The saturation field of a Heisenberg magnet on the infinite stack of honeycomb layers

Site i has spin sᵢ and spin vector Sᵢ (ħ = 1), for which its name also stands. Letters name the sites of a cell, subscripts give the cell's coordinates, and H is the sum of h over all translations. When −BΣᵢ Sᵢᶻ is added, the fully polarized state is a ground state exactly when B ≥ B*. Enclose B* for
  (a) h = a₀₀₀·b₀₀₀ + a₁₀₀·b₀₀₀ + a₀₁₀·b₀₀₀ + 3a₀₀₀·a₀₀₁ + 3b₀₀₀·b₀₀₁, with all spins 1/2
  (b) h = a₀₀₀·b₀₀₀ + a₁₀₀·b₀₀₀ + a₀₁₀·b₀₀₀ + a₀₀₀·a₀₀₁ + b₀₀₀·b₀₀₁, with all spins 1/2
  (c) h = a₀₀₀·b₀₀₀ + a₁₀₀·b₀₀₀ + a₀₁₀·b₀₀₀ + a₀₀₀·a₀₀₁ + b₀₀₀·b₀₀₁, with all spins 3/2
  (d) h = a₀₀₀·b₀₀₀ + a₁₀₀·b₀₀₀ + a₀₁₀·b₀₀₀ + 4a₀₀₀·a₀₀₁ + 4b₀₀₀·b₀₀₁, with all spins 5/2

(a) Put nᵢ = sᵢ − Sᵢᶻ ≥ 0 and let J be the couplings. Counted from the polarized state, the energy is Σ Jnᵢnⱼ + Σ (B − Σⱼ Jsⱼ)nᵢ plus the transverse exchange. With |A|² = A†A, that exchange is the cross part of W/2, where
  W = |a₀₀₀⁺ + b₀₀₀⁺|² + |b₀₀₀⁺ + a₁₀₀⁺|² + |b₀₀₀⁺ + a₀₁₀⁺|² + 3|a₀₀₀⁺ + a₀₀₁⁺|² + 3|b₀₀₀⁺ + b₀₀₁⁺|² + translates.
The rest of W is Σ κᵢSᵢ⁻Sᵢ⁺, and Sᵢ⁻Sᵢ⁺ = nᵢ(2sᵢ + 1 − nᵢ) ≤ 2sᵢnᵢ. Both W and Σ Jnᵢnⱼ are nonnegative and can be dropped. So no number of flips lowers the energy once B ≥ Σⱼ Jsⱼ + κᵢsᵢ at every site:
site | Σⱼ Jsⱼ | κᵢ | field
a | 9/2 | 1 + 1 + 1 + 3 + 3 = 9 | 9
b | 9/2 | 1 + 1 + 1 + 3 + 3 = 9 | 9
So B* ≤ 9.

One magnon, made by Σ uᵢSᵢ⁻, lowers the energy if B < Σ Jsᵢsⱼ(uᵢ − uⱼ)²/Σ sᵢuᵢ². With u = (1, −1), changing sign from cell to cell along z,
  B* ≥ [(9/4)·2²]/[1²] = 9. The bounds meet, so B* = 9.

(b) Now
  W = |a₀₀₀⁺ + b₀₀₀⁺|² + |b₀₀₀⁺ + a₁₀₀⁺|² + |b₀₀₀⁺ + a₀₁₀⁺|² + |a₀₀₀⁺ + a₀₀₁⁺|² + |b₀₀₀⁺ + b₀₀₁⁺|² + translates.
It is enough that B reach these fields:
site | Σⱼ Jsⱼ | κᵢ | field
a | 5/2 | 1 + 1 + 1 + 1 + 1 = 5 | 5
b | 5/2 | 1 + 1 + 1 + 1 + 1 = 5 | 5
So B* ≤ 5.

With u = (1, −1), changing sign from cell to cell along z,
  B* ≥ [(5/4)·2²]/[1²] = 5. The bounds meet, so B* = 5.

(c) Now
  W = |a₀₀₀⁺ + b₀₀₀⁺|² + |b₀₀₀⁺ + a₁₀₀⁺|² + |b₀₀₀⁺ + a₀₁₀⁺|² + |a₀₀₀⁺ + a₀₀₁⁺|² + |b₀₀₀⁺ + b₀₀₁⁺|² + translates.
It is enough that B reach these fields:
site | Σⱼ Jsⱼ | κᵢ | field
a | 15/2 | 1 + 1 + 1 + 1 + 1 = 5 | 15
b | 15/2 | 1 + 1 + 1 + 1 + 1 = 5 | 15
So B* ≤ 15.

With u = (1, −1), changing sign from cell to cell along z,
  B* ≥ [(45/4)·2²]/[3·1²] = 15. The bounds meet, so B* = 15.

(d) Now
  W = |a₀₀₀⁺ + b₀₀₀⁺|² + |b₀₀₀⁺ + a₁₀₀⁺|² + |b₀₀₀⁺ + a₀₁₀⁺|² + 4|a₀₀₀⁺ + a₀₀₁⁺|² + 4|b₀₀₀⁺ + b₀₀₁⁺|² + translates.
It is enough that B reach these fields:
site | Σⱼ Jsⱼ | κᵢ | field
a | 55/2 | 1 + 1 + 1 + 4 + 4 = 11 | 55
b | 55/2 | 1 + 1 + 1 + 4 + 4 = 11 | 55
So B* ≤ 55.

With u = (1, −1), changing sign from cell to cell along z,
  B* ≥ [(275/4)·2²]/[5·1²] = 55. The bounds meet, so B* = 55.